Three bosons on a ring with a barrier

Three bosons (ħ = m = 1) move in the continuum on a ring of circumference 4, with −2 ≤ x ≤ 2, in the potential v(x) = 2χ[−0.5, 0.5], where χ is 1 on its interval and 0 elsewhere. They have the softened dipolar repulsion w(r) = 1/(r² + 1)^(3/2) along the chord r = (4/π)|sin(πΔx/4)|. E is the lowest level without flux. What does a flux Φ of half a quantum do?

Bounds, including those on w and one-particle levels, are rounded outwards (lower ones down, upper ones up). Tabulated gaps come from the printed numbers.

The lowest one-particle levels are:
Φ | orbital | free wavenumber | energy to first order in v | certified at least
0 | 1 | 0 | 0 + 0.500 | 0.261
0 | 2, 3 | ±(1/2)π | 1.234 + 0.500 ± 0.318 | 1.382, 2.114
½ | 1, 2 | ±(1/4)π | 0.308 + 0.500 ± 0.450 | 0.347, 0.997
Dropping w gives E ≥ 3 × 0.261 = 0.783, and w ≥ w(4/π) ≥ 0.235 for each of three pairs raises that to 1.488.

A preliminary trial state gives E ≤ 2.39. Bazley's inequality w ≥ P[P(w + c)⁻¹P]⁻¹P − c holds for any projection P and shift c > 0. If P keeps the orbital products with energy under the cutoff 2.39 + 3c, all others stay at or above 2.39, and a finite matrix gives the bound. Projected singly, the pairs in the orbitals (1,1,1), even or odd under exchange, would trade means for harmonic means:
pair | number | ⟨w⟩ | 1/⟨1/(w + 0.2)⟩ − 0.2
(1,1) even | 3 | 0.567 | 0.478
First order is about 0.783 + 3 × 0.567 ≈ 2.484. The cutoff 2.99 keeps three states and gives 2.231. The best trial state's main configurations in the first eight orbitals have these uncertified weights.
orbitals | energy | in that matrix's lowest state | in the best trial state
(1,1,1) | 3 × 0.261 = 0.783 | 0.9777 | 0.9616
(1,1,3) | 2 × 0.261 + 2.114 = 2.636 | 0.0223 | 0.0206
(1,2,2) | 0.261 + 2 × 1.382 = 3.025 | left out | 0.0152
(1,3,3) | 0.261 + 2 × 2.114 = 4.489 | left out | 0.0024
all others | – | under 0.0005 | 0.0002

Rayleigh–Ritz gives upper bounds, and gaps are relative to w's effect, 1.61.
c | cutoff | states | lower | upper | gap | time
0.2 | 2.99 | 3 | 2.23 | 2.45 | 14% | 40 ms
1 | 5.39 | 8 | 2.379 | 2.392 | 0.81% | 50 ms
3 | 11.39 | 25 | 2.38941 | 2.39032 | 0.057% | 50 ms
7 | 23.39 | 74 | 2.38975 | 2.38987 | 0.0075% | 80 ms
15 | 47.39 | 203 | 2.389798 | 2.389850 | 0.0032% | 0.098 s
30 | 92.39 | 521 | 2.389798 | 2.389850 | 0.0032% | 0.29 s
So 2.389798 ≤ E ≤ 2.389850. Even without w, the enclosures of the orbital energies would leave a gap of 3.8×10⁻⁵. The trial state has ⟨Σw⟩ ≈ 1.52 and largest natural occupations 2.962, 0.031, 0.007, under 0.001.

The same method encloses the other state.
state | bound without w | main orbitals and weight | lower | upper | minus E
lowest level at Φ = ½ | 1.041 | (1,1,1), 95% | 2.776226 | 2.776256 | [0.386376, 0.386458]
The flux raises the ground state by between 0.386376 and 0.386458.

Other repulsions give:
w | ground state at Φ = 0 | at Φ = ½ | shift
0.1/(r² + 1)^(3/2) | [0.95207, 0.95212] | [1.22587, 1.22591] | [0.27375, 0.27384]
0.25/(r² + 1)^(3/2) | [1.20182, 1.20187] | [1.49510, 1.49513] | [0.29323, 0.29331]
0.5/(r² + 1)^(3/2) | [1.60856, 1.60862] | [1.93408, 1.93412] | [0.32546, 0.32556]
1.5/(r² + 1)^(3/2) | [3.13473, 3.13479] | [3.57387, 3.57391] | [0.43908, 0.43918]